A lower bound worked in full for acrylamide (C₃H₅NO), (4e, 4o)

The model geometry is planar Cs, with these bond lengths in Å: C1–C2 1.32; C2–C3 1.49; C3–N 1.36; C3–O 1.21; C1–H1 1.08; C1–H2 1.08; C2–H3 1.08; N–H4 1.01; N–H5 1.00. Angles: C3–C2–C1 121°, N–C3–C2 114°, O–C3–C2 124°, H3–C2–C1 122°, H1–C1–C2 120°, H2–C1–C2 123°, H4–N–C3 119°, H5–N–C3 123°. Dihedrals: N–C3–C2–C1 180°, C3–C2–C1–H1 0°, H4–N–C3–C2 180°. H is the Coulomb Hamiltonian of 4 electrons in the 4 natural orbitals of a ¹A′ CASSCF/cc-pVDZ solution, with 17 inner orbitals (15 a′, 2 a″) kept full.

Orbitals (Cs labels; main atomic weights):
1 (a′): σ(C3–N); N 2p 45%, C3 2p 29%
2 (a″): π(C3–O); O 2p 72%, C3 2p 23%
3 (a″): π*(C3–N, C3–O); C3 2p 54%, O 2p 26%
4 (a′): σ*(C3–N); C3 2p 31%, N 2p 25%, C3 2s 22%

With E_pq = Σ_σ a†_pσ a_qσ, and leaving out the constant energy of the nuclei and inner orbitals, H = Σ h_pq E_pq + ½ Σ (pq|rs)(E_pq E_rs − δ_qr E_ps). The integrals below, rounded to whole millihartrees (mEh), define this finite model, whose lower bounds say nothing about the continuum. Those not related to them by permutation symmetry are zero.
h₁₁ = −2295, h₂₂ = −1754, h₃₃ = −1330, h₄₄ = −1139, h₁₄ = 52, h₂₃ = 24
(11|11) = 771, (22|22) = 603, (33|33) = 552, (44|44) = 810, (11|22) = 339, (11|33) = 402, (11|44) = 760, (22|33) = 548, (22|44) = 369, (33|44) = 441
(12|12) = 4, (13|13) = 11, (14|14) = 188, (23|23) = 168, (24|24) = 8, (34|34) = 22
(11|14) = 57, (11|23) = 69, (12|13) = 6, (12|24) = −4, (12|34) = −6, (13|24) = −6, (13|34) = −12, (14|22) = −58, (14|23) = −8, (14|33) = −68, (14|44) = 39, (22|23) = −145, (23|33) = −86, (23|44) = 77, (24|34) = 12

Enclose its lowest singlet energy E by a trial state and a certificate short enough to check.

Energy bounds are rounded outwards (lower ones down, upper ones up), and floors on eigenvalues and the certificate's constant are rounded down. Gaps come from the printed energies.

The determinant Φ with occupations |2200⟩ has E₀ = 2h₁₁ + 2h₂₂ + (11|11) + (22|22) + 4(11|22) − 2(12|12) = −5376. These orthogonal functions have its spin:
E₃₂²Φ/2, with coupling to Φ (23|23) = 168, lies −2h₂₂ + 2h₃₃ − (22|22) + (33|33) − 4(11|22) + 4(11|33) + 2(12|12) − 2(13|13) = 1035 above it
E₄₁²Φ/2, with coupling to Φ (14|14) = 188, lies −2h₁₁ + 2h₄₄ − (11|11) + (44|44) − 4(11|22) + 4(22|44) + 2(12|12) − 2(24|24) = 2463 above it
On Φ and these, H − E₀ has the lower triangle [0; 168, 1035; 188, 0, 2463]. The coefficients 1, −0.16, −0.08 give E ≤ −5376 − 41.5808/1.032 ≤ −5416.29. Full CI, which is numerically exact, gives E ≤ −5417.039, so the correlation energy E₀ − E is 41.039 mEh.

On 4 electrons, H is a sum over pairs of K = (h + h′)/3 + v, where h and h′ act on the pair's two electrons and v is their repulsion. A singlet has on average 3 singlet and 3 triplet pairs. Each costs at least K's lowest eigenvalue for its spin (the D condition). The normalized pair 11 has 2×(−2295)/3 + 771 = −759.0, and 12 has (−2295 − 1754)/3 + 339 ± 4. Here are K's blocks, as rounded lower triangles, each with a floor on its eigenvalues that was proved by exact elimination.
Singlet 11, 14, 22, 23, 33, 44: [−759.0; 105.1, −196.7; 4.0, −5.7, −566.3; 8.5, −12.0, −193.7, −312.0; 11.0, −17.0, 168.0, −110.3, −334.7; 188.0, 79.7, 8.0, 17.0, 22.0, 50.7] ≥ −813.0
Singlet 12, 13, 24, 34: [−1006.7; 83.0, −795.3; −44.7, −14.0, −587.3; −14.0, −62.7, 97.0, −360.0] ≥ −1038.9
Triplet 12, 13, 24, 34: [−1014.7; 71.0, −817.3; 36.7, 2.0, −603.3; 2.0, 38.7, 73.0, −404.0] ≥ −1040.7
Triplet 14: at least −572.7
Triplet 23: −648.0
So E ≥ −3×1038.9 − 3×1040.7 = −6238.8, a gap of 2002% of the correlation energy.

Holes give the Q condition. The full shell has the Fock elements F₁₁ = −2295 + 771 + 2×339 − 4 + 2×402 − 11 + 2×760 − 188 = 1275, F₂₂ = −1754 + 603 + 2×339 − 4 + 2×548 − 168 + 2×369 − 8 = 1181, F₃₃ = −1330 + 552 + 2×402 − 11 + 2×548 − 168 + 2×441 − 22 = 1803, F₄₄ = −1139 + 810 + 2×760 − 188 + 2×369 − 8 + 2×441 − 22 = 2593, F₁₄ = −88 and F₂₃ = 67, and the energy tr(h + F) = 334. Its 4 holes have −F for h and the same repulsion, and form 3 singlet and 3 triplet pairs.
Singlet 11, 14, 22, 23, 33, 44: [−79.0; 122.1, −341.3; 4.0, −5.7, −184.3; 8.5, −12.0, −236.6, −278.7; 11.0, −17.0, 168.0, −153.2, −650.0; 188.0, 96.6, 8.0, 17.0, 22.0, −918.7] ≥ −969.4
Singlet 12, 13, 24, 34: [−475.7; 52.7, −613.0; −32.7, −14.0, −881.0; −14.0, −50.7, 66.7, −1002.3] ≥ −1035.9
Triplet 12, 13, 24, 34: [−483.7; 40.7, −635.0; 24.7, 2.0, −897.0; 2.0, 26.7, 42.7, −1046.3] ≥ −1059.3
Triplet 14: at least −717.4
Triplet 23: at least −614.7
So E ≥ 334 − 3×1035.9 − 3×1059.3 = −5951.6, a gap of 1303%.

Subtracting squares first does better. Let γ_pq = ⟨E_pq⟩ and Γ_pq,rs = Σ_στ ⟨a†_pσ a†_qτ a_sτ a_rσ⟩ = Γ_qp,sr = Γ_rs,pq in a real state, so that ⟨H⟩ = Σ h_pq γ_pq + ½ Σ (pr|qs) Γ_pq,rs. ‖B‖² is ⟨B†B⟩ summed over any spin components, P†_pq = a†_p↑a†_q↓ + a†_q↑a†_p↓ (one term if p = q), and σ_pq = a†_p σ a_q with Pauli's matrices.
s₁ = ‖P†₂₂ − 0.3P†₂₃ + 0.16P†₃₃‖² = 1.2056 − 1.09γ₂₂ − 0.1156γ₃₃ + 0.696γ₂₃ + 0.5Γ₂₂,₂₂ + 0.09Γ₂₃,₂₃ + 0.09Γ₂₃,₃₂ + 0.0128Γ₃₃,₃₃ − 0.6Γ₂₂,₂₃ + 0.16Γ₂₂,₃₃ − 0.096Γ₂₃,₃₃
s₂ = ‖P†₁₄ + 0.86P†₁₁ + 0.07P†₄₄‖² = 2.7445 − 1.7396γ₁₁ − 1.0049γ₄₄ − 1.86γ₁₄ + 0.3698Γ₁₁,₁₁ + Γ₁₄,₁₄ + Γ₁₄,₄₁ + 0.00245Γ₄₄,₄₄ + 1.72Γ₁₁,₁₄ + 0.0602Γ₁₁,₄₄ + 0.14Γ₁₄,₄₄
s₃ = ‖σ₁₄ − 0.08σ₄₁ + 0.01σ₃₂‖² = 0.0192γ₁₁ + 0.0003γ₂₂ + 3γ₄₄ − 2.0128Γ₁₄,₁₄ − 1.0064Γ₁₄,₄₁ − 0.0002Γ₂₃,₂₃ − 0.0001Γ₂₃,₃₂ + 0.48Γ₁₁,₄₄ − 0.04Γ₁₂,₃₄ − 0.02Γ₁₂,₄₃ + 0.0032Γ₁₃,₂₄ + 0.0016Γ₁₃,₄₂
s₄ = ‖σ₂₂ + 0.15σ₁₄‖² = 3γ₂₂ + 0.0675γ₄₄ − 0.045Γ₁₄,₁₄ − 0.0225Γ₁₄,₄₁ − 3Γ₂₂,₂₂ − 0.6Γ₁₂,₂₄ − 0.3Γ₁₂,₄₂
s₅ = ‖E₁₃ + 0.91E₁₂‖² = 0.8281γ₂₂ + γ₃₃ + 1.82γ₂₃ + 0.8281Γ₁₂,₂₁ + Γ₁₃,₃₁ + 1.82Γ₁₂,₃₁
s₆ = ‖P†₁₁ + 0.49P†₂₂‖² = 1.2401 − γ₁₁ − 0.2401γ₂₂ + 0.5Γ₁₁,₁₁ + 0.12005Γ₂₂,₂₂ + 0.49Γ₁₁,₂₂
s₇ = ‖P†₁₁ − 0.86P†₁₄ + 0.08P†₄₄‖² = 2.4856 − 1.7396γ₁₁ − 0.746γ₄₄ + 1.8576γ₁₄ + 0.5Γ₁₁,₁₁ + 0.7396Γ₁₄,₁₄ + 0.7396Γ₁₄,₄₁ + 0.0032Γ₄₄,₄₄ − 1.72Γ₁₁,₁₄ + 0.08Γ₁₁,₄₄ − 0.1376Γ₁₄,₄₄
s₈ = ‖E₁₄ + 0.08E₄₁ − 0.02E₃₂‖² = 0.0064γ₁₁ + 0.0004γ₂₂ + γ₄₄ + 1.0064Γ₁₄,₄₁ + 0.0004Γ₂₃,₃₂ + 0.16Γ₁₁,₄₄ − 0.04Γ₁₂,₄₃ − 0.0032Γ₁₃,₄₂

In ⟨H⟩ − 646s₁ − 136s₂ − 276.9s₃ − 12.6s₄ − 6.5s₅ − 4.2s₆ − 11s₇ − 234s₈, these coefficients change:
constant: −1.2056×646 − 2.7445×136 − 1.2401×4.2 − 2.4856×11 ≥ −1184.62
γ₁₁: −2295 + 1.7396×136 − 0.0192×276.9 + 4.2 + 1.7396×11 − 0.0064×234 ≈ −2041.89
γ₂₂: −1754 + 1.09×646 − 0.0003×276.9 − 3×12.6 − 0.8281×6.5 + 0.2401×4.2 − 0.0004×234 ≈ −1092.21
γ₃₃: −1330 + 0.1156×646 − 6.5 ≈ −1261.82
γ₄₄: −1139 + 1.0049×136 − 3×276.9 − 0.0675×12.6 + 0.746×11 − 234 ≈ −2059.68
γ₁₄: 104 + 1.86×136 − 1.8576×11 ≈ 336.53
γ₂₃: 48 − 0.696×646 − 1.82×6.5 ≈ −413.45
Γ₁₁,₁₁: 385.5 − 0.3698×136 − 0.5×4.2 − 0.5×11 ≈ 327.61
Γ₁₂,₂₁: 4 − 0.8281×6.5 ≈ −1.38
Γ₁₃,₃₁: 11 − 6.5 = 4.5
Γ₁₄,₁₄: 760 − 136 + 2.0128×276.9 + 0.045×12.6 − 0.7396×11 ≈ 1173.78
Γ₁₄,₄₁: 188 − 136 + 1.0064×276.9 + 0.0225×12.6 − 0.7396×11 − 1.0064×234 ≈ 87.32
Γ₂₂,₂₂: 301.5 − 0.5×646 + 3×12.6 − 0.12005×4.2 ≈ 15.8
Γ₂₃,₂₃: 548 − 0.09×646 + 0.0002×276.9 ≈ 489.92
Γ₂₃,₃₂: 168 − 0.09×646 + 0.0001×276.9 − 0.0004×234 ≈ 109.79
Γ₃₃,₃₃: 276 − 0.0128×646 ≈ 267.73
Γ₄₄,₄₄: 405 − 0.00245×136 − 0.0032×11 ≈ 404.63
Γ₁₁,₁₄: 114 − 1.72×136 + 1.72×11 = −101
Γ₁₁,₂₂: 4 − 0.49×4.2 ≈ 1.94
Γ₁₁,₄₄: 188 − 0.0602×136 − 0.48×276.9 − 0.08×11 − 0.16×234 ≈ 8.58
Γ₁₂,₂₄: −8 + 0.6×12.6 = −0.44
Γ₁₂,₃₁: 12 − 1.82×6.5 = 0.17
Γ₁₂,₃₄: −12 + 0.04×276.9 ≈ −0.92
Γ₁₂,₄₂: −116 + 0.3×12.6 = −112.22
Γ₁₂,₄₃: −16 + 0.02×276.9 + 0.04×234 ≈ −1.1
Γ₁₃,₂₄: −12 − 0.0032×276.9 ≈ −12.89
Γ₁₃,₄₂: −16 − 0.0016×276.9 + 0.0032×234 ≈ −15.69
Γ₁₄,₄₄: 78 − 0.14×136 + 0.1376×11 ≈ 60.47
Γ₂₂,₂₃: −290 + 0.6×646 = 97.6
Γ₂₂,₃₃: 168 − 0.16×646 = 64.64
Γ₂₃,₃₃: −172 + 0.096×646 ≈ −109.98
Sharing each, unrounded, among its equal moments gives new integrals, and a new K.
Singlet 11, 14, 22, 23, 33, 44: [−706.05; 7.90, −106.09; 1.94, −5.66, −696.55; 8.49, −12.00, −28.44, −184.97; 11.00, −16.97, 64.64, −175.22, −305.75; 8.58, 122.08, 8.00, 16.97, 22.00, −563.86] ≥ −707.21
Singlet 12, 13, 24, 34: [−707.08; 0.18, −694.74; −0.24, −14.29, −673.63; −1.01, −23.91, 20.09, −644.17] ≥ −707.13
Triplet 12, 13, 24, 34: [−704.32; 0.01, −703.74; −0.20, 1.40, −689.63; 0.09, −0.09, −3.91, −688.17] ≥ −704.33
Triplet 14: at least −280.74
Triplet 23: at least −404.56
So E ≥ −1184.62 − 3×707.21 − 3×704.33 = −5419.24, a gap of 5.4%, and with the short trial state −5419.24 ≤ E ≤ −5416.29.

What each square buys, with the weights optimized afresh each time:
square | E ≥ with those up to it | E ≥ with all but it
s₁ | −5563.2 | −5713
s₂ | −5473.9 | −5523.9
s₃ | −5443.0 | −5452.9
s₄ | −5434.5 | −5440.3
s₅ | −5426.1 | −5426.0
s₆ | −5423.0 | −5422.9
s₇ | −5421.5 | −5422.6
s₈ | −5419.1 | −5421.5

A semidefinite program over all squares of aa, a†a† and a†a (DQG) certifies −5417.393 (a gap of 0.86%, in 0.02 s). Adding T1 and T2′, the sums of two squares of cubic operators whose three-electron terms cancel, gives −5417.041 (within 0.002 mEh).